Laser alignment of methyl isothiocyanate at 30 GW/cm²

Treat methyl isothiocyanate (SMILES CN=C=S) as a rigid rotor with polarizabilities 14.12, 5.97 and 5.97 Å³ along its principal axes of inertia a, b and c (B3LYP/def2-SVPD), in a linearly polarized, nonresonant laser. With no angular momentum about the polarization, a state is a function of the polarization's direction n = (x, y, z) in that frame. In GHz, with L = −i n×∇ on the unit sphere, rounded rotational constants, a coupling of 0.3163 per Å³·GW/cm² and an isotropic shift dropped,

H = 148.7 L_x² + 2.421 L_y² + 2.419 L_z² − 77.3x².

Ignoring nuclear spin, bound the ground level E, the distance δ to the lowest level that is odd under n → −n, and the alignment ⟨x²⟩. All claims are about this model, not about experiment.

Bounds, including derived ones, are rounded outwards (lower ones down, upper ones up). Percentages come from the printed numbers.

Write X = x², Y = y² and Z = z², so that X + Y + Z = 1. Since ‖(iL_x − w·yz)ψ‖² ≥ 0, L_x² ≥ w(Z − Y) − w²YZ for any real w, and cyclically for the other axes. The choices w = (0, 5.08, −5.08) give

148.7 L_x² ≥ 0,
2.421 L_y² ≥ 12.29868(X − Z) − 62.4772944ZX,
2.419 L_z² ≥ −12.28852(Y − X) − 62.4256816XY,

so H ≥ U ≈ −52.713X − 12.289Y − 12.299Z − 62.477ZX − 62.426XY. A quadratic on a triangle is lowest at a corner, or at a stationary point of an edge or of the inside. The corners give −52.713, −12.289 and −12.299, and the stationary points −54.661 at (0.823, 0, 0.177) and −54.651 at (0.824, 0.176, 0). Hence E ≥ −54.67, where the potential alone gives −77.3.

The table shows what each square is worth, with the other w's optimized again. If the w's add to zero, U is the local energy of the exponential of a quadratic form, as in Barta's method. Slack is the distance to the best upper bound below, −52.51133600, relative to the zero-point energy 24.8.

choice | bound | slack
all three free | −54.67 | 8.7%
sum zero: (0, 5.1, −5.1) | −54.67 | 8.7%
without 148.7 L_x² | −54.67 | 8.7%
without 2.421 L_y² | −60.81 | 33%
without 2.419 L_z² | −60.80 | 33%

Here the third free parameter gains almost nothing over Barta's form.

From above, |x|⁴ has ⟨x²⟩ = 9/11 and energy 4.84·16/7 − 77.3·9/11, so E ≤ −52.18, too high by 1.3% of the zero-point energy. To converge, keep the spherical harmonics of one parity up to degree J (Ritz's upper bound), and among the rest replace the potential by −77.3. That lowers H and leaves only degree J + 2 coupled, while higher degrees lie above 2.419(J + 4)(J + 5) − 77.3.

J (even, odd) | E | odd level | δ | time
0, 1 | [−74, −25] | [−66, −41] | [−41, 33] | 10 ms
2, 3 | [−57.0, −48.9] | [−53.3, −51.5] | [−4.4, 5.5] | 20 ms
4, 5 | [−52.62, −52.31] | [−52.498, −52.456] | [−0.19, 0.17] | 10 ms
6, 7 | [−52.5123, −52.5077] | [−52.48657, −52.48615] | [0.0211, 0.0262] | 20 ms
8, 9 | [−52.511341, −52.511309] | [−52.4864942, −52.4864921] | [0.024814, 0.024849] | 40 ms
10, 11 | [−52.51133612, −52.51133600] | [−52.486493886, −52.486493867] | [0.0248421, 0.0248423] | 60 ms

This passes the three squares at J = 4. Without the laser δ would be 4.84, so it is now 0.0051 of that. E is concave in the coefficient 77.3 of −x², with slope −⟨x²⟩. It is at least −51.85475 at 76.5 and −53.16871 at 78.1, and at most −52.51133 midway. So (−51.85475 + 52.51133)/0.8 ≤ ⟨x²⟩ ≤ (−52.51133 + 53.16871)/0.8, and the a axis of methyl isothiocyanate has 0.8207 ≤ ⟨x²⟩ ≤ 0.8218. The last Ritz state has means (0.821, 0.089, 0.089) for (X, Y, Z), uncertified.

Gaps and ratios use the printed bounds unless stated. Intermediate decimals and uncertified values are each rounded from full precision.